A ground-state bootstrap for a spin-½ chain of period two with XIZ, XXX, XZ, ZZ and X terms

Each cell n ∈ ℤ has two spins ½, with Pauli matrices (Xₙ, Yₙ, Zₙ) and (X′ₙ, Y′ₙ, Z′ₙ), and

H = Σₙ [XₙZₙ₊₁ + 1.5 XₙX′ₙXₙ₊₁ − 2 XₙZ′ₙ + 2 ZₙZ′ₙ − Xₙ].

Without a trial state, bound ⟨XₙXₙ₊₁⟩ and the energy per cell, e, in every translation-invariant ground state.

Bounds are rounded outwards (lower ones down, upper ones up). Widths and percentages come from the printed bounds.

A ground state is stationary and no local operator A can lower its energy, so ⟨[H, A]⟩ = 0 and ⟨A†[H, A]⟩ ≥ 0. For example,

[H, Xₙ] = 2i(2YₙZ′ₙ + Xₙ₋₁Yₙ),
[H, Zₙ] = 2i(Yₙ + 2YₙZ′ₙ − YₙZₙ₊₁ − 1.5Xₙ₋₁X′ₙ₋₁Yₙ − 1.5YₙX′ₙXₙ₊₁),
[H, X′ₙ] = 2i(−2XₙY′ₙ + 2ZₙY′ₙ),
[H, Z′ₙ] = 2i(−1.5XₙY′ₙXₙ₊₁).

A semidefinite program over locally translation-invariant density matrices on four spins (ordered 1, 1′, 2, …) gives only ⟨XₙXₙ₊₁⟩ ≥ −1. Each line adds one equation, or the real part of one inequality, rescaled and with its strings translated to the origin. It was picked for its gain and brevity, from up to 12 violated ones tried at that step. Its value at the previous optimum and the program's new bound follow.
- A = 2Y′₁ + iZ′₁: ⟨16X₁Z′₁ − 16Z₁Z′₁ + 12X₁X₂ − 15X₁X′₁X₂⟩ ≥ 0 (was −12.00), and still ⟨XₙXₙ₊₁⟩ ≥ −1.
- A = X₁Y′₁: ⟨4X′₁ + 3Z′₁X₂ + 2X₁Y₂Y′₂⟩ = 0 (was 0.32), and still ⟨XₙXₙ₊₁⟩ ≥ −1.
- A = Y′₁ + 3iZ′₁: ⟨2X₁Z′₁ − 2Z₁Z′₁ + 9X₁X₂ − 15X₁X′₁X₂⟩ ≥ 0 (was −2.32), and still ⟨XₙXₙ₊₁⟩ ≥ −1.
- A = Z₁Y′₁: ⟨4X′₁ − 2Y₁Y′₁ + 2Y₁Y′₁Z₂ + 3X₁X′₁Y₂Y′₂⟩ = 0 (was 2.24), and now ⟨XₙXₙ₊₁⟩ ≥ −0.988.

Starting afresh from ⟨XₙXₙ₊₁⟩ ≤ 1:
- A = 2Y′₁ − iZ′₁: ⟨16X₁Z′₁ − 16Z₁Z′₁ − 12X₁X₂ − 15X₁X′₁X₂⟩ ≥ 0 (was −12.00), and still ⟨XₙXₙ₊₁⟩ ≤ 1.
- A = Z₁Y′₁: ⟨4X′₁ − 2Y₁Y′₁ + 2Y₁Y′₁Z₂ + 3X₁X′₁Y₂Y′₂⟩ = 0 (was −1.61), and still ⟨XₙXₙ₊₁⟩ ≤ 1.
- A = Y′₁ − 2iZ′₁: ⟨4X₁Z′₁ − 4Z₁Z′₁ − 12X₁X₂ − 15X₁X′₁X₂⟩ ≥ 0 (was −6.53), and now ⟨XₙXₙ₊₁⟩ ≤ 0.961.
- A = Y₁X′₁: ⟨2Z₁X′₁ − 3Z₁X₂ − 2Z₁X′₁Z₂ + 2X₁X₂X′₂ − 3X₁X′₁Z₂X′₂⟩ = 0 (was −2.48), and now ⟨XₙXₙ₊₁⟩ ≤ 0.922.

Starting afresh from e ≤ 4.213:
- A = Y₁: ⟨X₁ + 2X₁Z′₁ − 2Z₁Z′₁ − 2X₁Z₂ − 3X₁X′₁X₂⟩ ≥ 0 (was −5.62), and now e ≤ 1.485.
- A = X′₁: ⟨X₁Z′₁ − Z₁Z′₁⟩ ≥ 0 (was −1.17), and now e ≤ 0.501.
- A = 2X′₁ − iY′₁: ⟨16X₁ − 16Z₁ + 20X₁Z′₁ − 20Z₁Z′₁ − 3X₁X′₁X₂⟩ ≥ 0 (was −15.00), and now e ≤ 0.380.

The state may be averaged over complex conjugation and over the Pauli strings that commute with H, which settles many equations. With the remaining ones that fit the window (for single strings A within it), and the inequalities of all A on k adjacent spins, the bounds are as follows. Widths are those of e, relative to the estimate |e| ≈ 4.49326 from the trial state below.

spins | k | equations | ⟨XₙXₙ₊₁⟩ | e | width / |e| | time
3 | 1 | 2 | −1 to 0.995 | −4.763 to 0.280 | 112% | 0.1 s
4 | 1 | 9 | −0.932 to 0.830 | −4.548 to 0.169 | 105% | 0.2 s
5 | 3 | 44 | 0.476 to 0.576 | −4.49515 to −4.298 | 4.4% | 3 s

A matrix-product state of bond dimension 16 has ⟨XₙXₙ₊₁⟩ = 0.5710 and proves e ≤ −4.49326. On five spins:

conditions | ⟨XₙXₙ₊₁⟩
equations only | −0.842 to 0.846
equations, k = 1 | −0.783 to 0.705
equations, k = 2 | −0.302 to 0.593
equations, k = 3 | 0.476 to 0.576
e ≤ −4.49326 only | 0.520 to 0.609
equations, k = 3, e ≤ −4.49326 | 0.5645 to 0.5735

On five spins positivity alone gives e ≥ −4.49621, and commutators raise that to −4.49515, closing about 36% of its gap to −4.49326. Without a trial state, the best bounds are 0.476 ≤ ⟨XₙXₙ₊₁⟩ ≤ 0.576 and −4.49515 ≤ e ≤ −4.298. They come from the first table's row for five spins. The programs' certificates are not printed.